Sums of squares for a spin-½ chain with XXX, XZX and Z terms

Each site n ∈ ℤ has a spin ½, with Pauli matrices Xₙ, Yₙ, Zₙ, and

H = Σₙ [−XₙXₙ₊₁Xₙ₊₂ + XₙZₙ₊₁Xₙ₊₂ + Zₙ].

Bound the ground-state energy per site, e, by writing H as a constant plus squares.

Bounds are rounded outwards (lower ones down, upper ones up), but values after ≈ are rounded to the nearest. Gaps come from the printed numbers, unless stated otherwise.

Term by term, e ≥ −3. Anticommuting terms do better: (−X₁X₂X₃ + X₁Z₂X₃ + Z₁)² = 3, so e ≥ −√3 ≥ −1.733.

A square A†A has a nonnegative mean, and a Pauli string's lies in [−1, 1]. Write ≃ for equality once summed over translates.
A = 5 + iY₁ + 3Z₂ − 3X₁X₂X₃ + 3X₂Z₃X₄ has A†A = 53 + 30Z₂ − 30X₁X₂X₃ + 6Z₁X₂X₃ + 30X₂Z₃X₄ ≃ 53 + 30Z₁ − 30X₁X₂X₃ + 30X₁Z₂X₃ + 6Z₁X₂X₃.
B = 8 − 4iY₂ + 5Z₃ − 2iY₂Z₃ + 6X₁Z₂X₃ − 3X₂X₃X₄ has B†B = 154 + 96Z₃ − 48X₁X₂X₃ + 96X₁Z₂X₃ − 48X₂X₃X₄ − 24Z₂X₃X₄ ≃ 154 + 96Z₁ − 96X₁X₂X₃ + 96X₁Z₂X₃ − 24Z₁X₂X₃.
The summand of H is then ≃ (1/54) A†A + (1/216) B†B − 61/36, so e ≥ −61/36 ≈ −1.6944.

Matrix-product states of bond dimension χ give e ≤ −1.5563 (χ = 2) and −1.5588 (χ = 4 to 32). From its unrounded means, the best has ⟨A†A⟩ = 4.05 and ⟨B†B⟩ = 13.1. With their weights these contribute 0.075 + 0.061 = 0.136, which up to rounding is its excess over −61/36. The best product state found has −1.5248, which puts the correlation energy at about 0.0340. Gaps to −1.5588 below are fractions of that.

A semidefinite program finds the best squares built from all strings, of limited length, in a window of sites, with leftover terms of H bounded by their size:

most factors | most sites spanned | window | strings | e ≥ | gap | time
1 | 1 | 4 | 13 | −3 | 42× | 0.01 s
1 | 1 | 12 | 37 | −3 | 42× | 0.02 s
2 | 2 | 4 | 40 | −1.625 | 195% | 0.02 s
2 | 2 | 10 | 112 | −1.575 | 48% | 0.3 s
2 | 3 | 6 | 100 | −1.5683 | 28% | 0.2 s
3 | 3 | 4 | 112 | −1.625 | 195% | 0.2 s
3 | 3 | 6 | 208 | −1.5680 | 27% | 3 s
2 | 3 | 10 | 184 | −1.5607 | 5.6% | 3 s

So −1.5607 ≤ e ≤ −1.5588. The lower bound comes from the row (2, 3, 10), by a separate certificate that is not printed. The row (2, 3, 6) falls from −1.5683 to −1.572 when the squares may not use Xₙ anywhere, −1.5688 without Yₙ, −1.5688 without XₙXₙ₊₁, −1.5687 without YₙXₙ₊₁ and −1.5687 without XₙYₙ₊₁. Dropping ZₙXₙ₊₁, XₙZₙ₊₁ or XₙXₙ₊₂ alone widens its unrounded gap by under 2%. Other strings, which it uses no more than these, were not tested.

uncertified mean | best row's optimum | trial state
XₙXₙ₊₁Xₙ₊₂ | 0.592 | 0.601
XₙZₙ₊₁Xₙ₊₂ | −0.486 | −0.479
Zₙ | −0.483 | −0.479
ZₙXₙ₊₁Xₙ₊₂ | −0.352 | −0.363